Lower bounds from spin-reflection positivity for a C₁₂H₁₂ non-Kekulé diradical with one square in the Hubbard model

The molecule is C₁₂H₁₂, with the SMILES [CH2]C=C1C=C(C=C)C1=CC([CH2])=C. Its 12 carbons, numbered in that order, have one π orbital each, and the 12 bonds are 1–2–…–7, 8–9–10–11, 3–8, 5–8 and 10–12. The Hamiltonian is H = −t Σ hᵢⱼ + U Σ nᵢ↑nᵢ↓, where hᵢⱼ = Σσ (c†ᵢσ cⱼσ + h.c.) hops along a bond. Here t = 1 and U = 8, so energies are in units of t.

E(M) is the lowest energy of this finite lattice model with 12 π electrons and Sᶻ = M, that is, with total spin at least M. We certify these energies and the spin gap.

Bounds are rounded outwards (lower ones down, upper ones up), unless marked ≈. Differences and percentages come from the printed numbers, and errors marked < are rounded up.

Atoms 1, 3, 5, 7, 9, 11 and 12 form one sublattice, against five in the other, and we start from half the difference, M = 1. Exchange particles and holes for the down spins, with a sign on one sublattice. A state becomes a 792×792 matrix W, indexed by the occupations a of seven up electrons and b of seven down holes. H acts as L(W) = TW + WT + D∘W, where T is the spinless hopping, ∘ multiplies entries, and D(a, b) = 56 − 8a·b. The cross term is minus a Gram matrix.

Replacing a Hermitian W by |W| can't raise that term and changes no other, so some lowest state has W₀ ⪰ 0 (Lieb). If W ≻ 0 and L(W) ⪰ eW, then E(1) tr(W₀W) = tr(W₀L(W)) ≥ e tr(W₀W). This matrix form of Barta's bound needs only 792×792 factorizations for 627,264 amplitudes. The Hückel levels are ±2.412, ±1.749, ±1.414, ±0.929, ±0.510 and 0 (twice). W = 1 has L(W) = 2T, so the lowest seven give e ≈ 2×(−7.014) = −14.028. The best determinant found gives −2.92360 and a converged Lanczos vector −3.78390. Errors below are measured from the latter, as shares of the correlation energy between the two, 0.86030.

The matrix exp(−βT) is a projected spin-density-wave state, and multiplying its entries by exp(−gD), a Gutzwiller factor, keeps it positive. With tr W² = 1 and δ = 10⁻⁷ added to the diagonal, the largest e and the Rayleigh quotient bracket E(1) (a dash is below −100):

β | g = 0 | g = 0.05 | g = 0.1 | g = 0.2 | g = 0.3
0.1 | [−9.2, −2.0] | [−10.6, −1.4] | [−11.7, −1.0] | [−13.0, −0.4] | [−13.6, −0.2]
0.2 | [−5.6, −2.94] | [−7.8, −2.4] | [−9.6, −1.8] | [−11.9, −0.9] | [−13.1, −0.4]
0.3 | [−14, −2.99] | [−5.6, −3.00] | [−7.8, −2.4] | [−10.9, −1.3] | [−12.6, −0.6]
0.5 | [−56, −1.5] | [−12.1, −3.09] | [−5.2, −3.17] | [−9.2, −2.0] | [−11.7, −1.0]
1 | [–, 3.0] | [−38, −1.2] | [−10.7, −3.11] | [−7.1, −2.88] | [−10.2, −1.6]
2 | [–, 6.7] | [−59, 1.3] | [−21, −1.9] | [−9.3, −3.12] | [−9.9, −1.9]

The best lower bound here, at β = 0.5 and g = 0.1, errs by 165%, and the best upper bound, at the same point, by 71%. Lanczos vectors grown from W = 1 needn't be positive, so δ is tuned for their lower bounds.

steps | least eigenvalue of W | δ | E(1) ≥ | error | E(1) ≤ | error
4 | −0.002 | 0.03 | −5.88 | 244% | −3.125 | 77%
8 | −0.01 | 0.03 | −7.18 | 395% | −3.529 | 30%
12 | −0.009 | 0.1 | −9.12 | 620% | −3.660 | 14%
16 | −0.009 | 0.1 | −9.81 | 700% | −3.729 | 6.4%
24 | −0.004 | 0.03 | −11.47 | 893% | −3.7791 | 0.56%
32 | −0.001 | 0.01 | −11.41 | 886% | −3.78355 | 0.041%
48 | −2×10⁻⁵ | 10⁻⁴ | −5.71 | 224% | −3.78390 | <0.002%

After 154 Lanczos steps, W's eigenvalues begin 0.529, 0.275, 0.272, 0.227 and 0.184. With δ = 10⁻¹⁰ it proves −3.78393 ≤ E(1) ≤ −3.78390, in 16 s. Other sectors go the same way.

M | size of W | free electrons | E(M) ≥ | E(M) ≤ | E(M) − E(M − 1)
0 | 924 | −14.028 | −3.7840 | −3.7839 | –
1 | 792 | −14.028 | −3.7840 | −3.7839 | [−0.0001, 0.0001]
2 | 495 | −13.008 | −3.4519 | −3.4518 | [0.3320, 0.3322]
3 | 220 | −11.150 | −2.9791 | −2.9790 | [0.4727, 0.4729]
4 | 66 | −8.322 | −2.2065 | −2.2064 | [0.7725, 0.7727]
5 | 12 | −4.824 | −1.2529 | −1.2528 | [0.9535, 0.9537]
6 | 1 | 0.000 | 0.0000 | 0.0000 | [1.2528, 1.2529]

So E(1) belongs to a triplet, no state lies more than 0.0001 below it, and the lowest state of higher spin is 0.3320 to 0.3322 above it, against 1.020 for free electrons.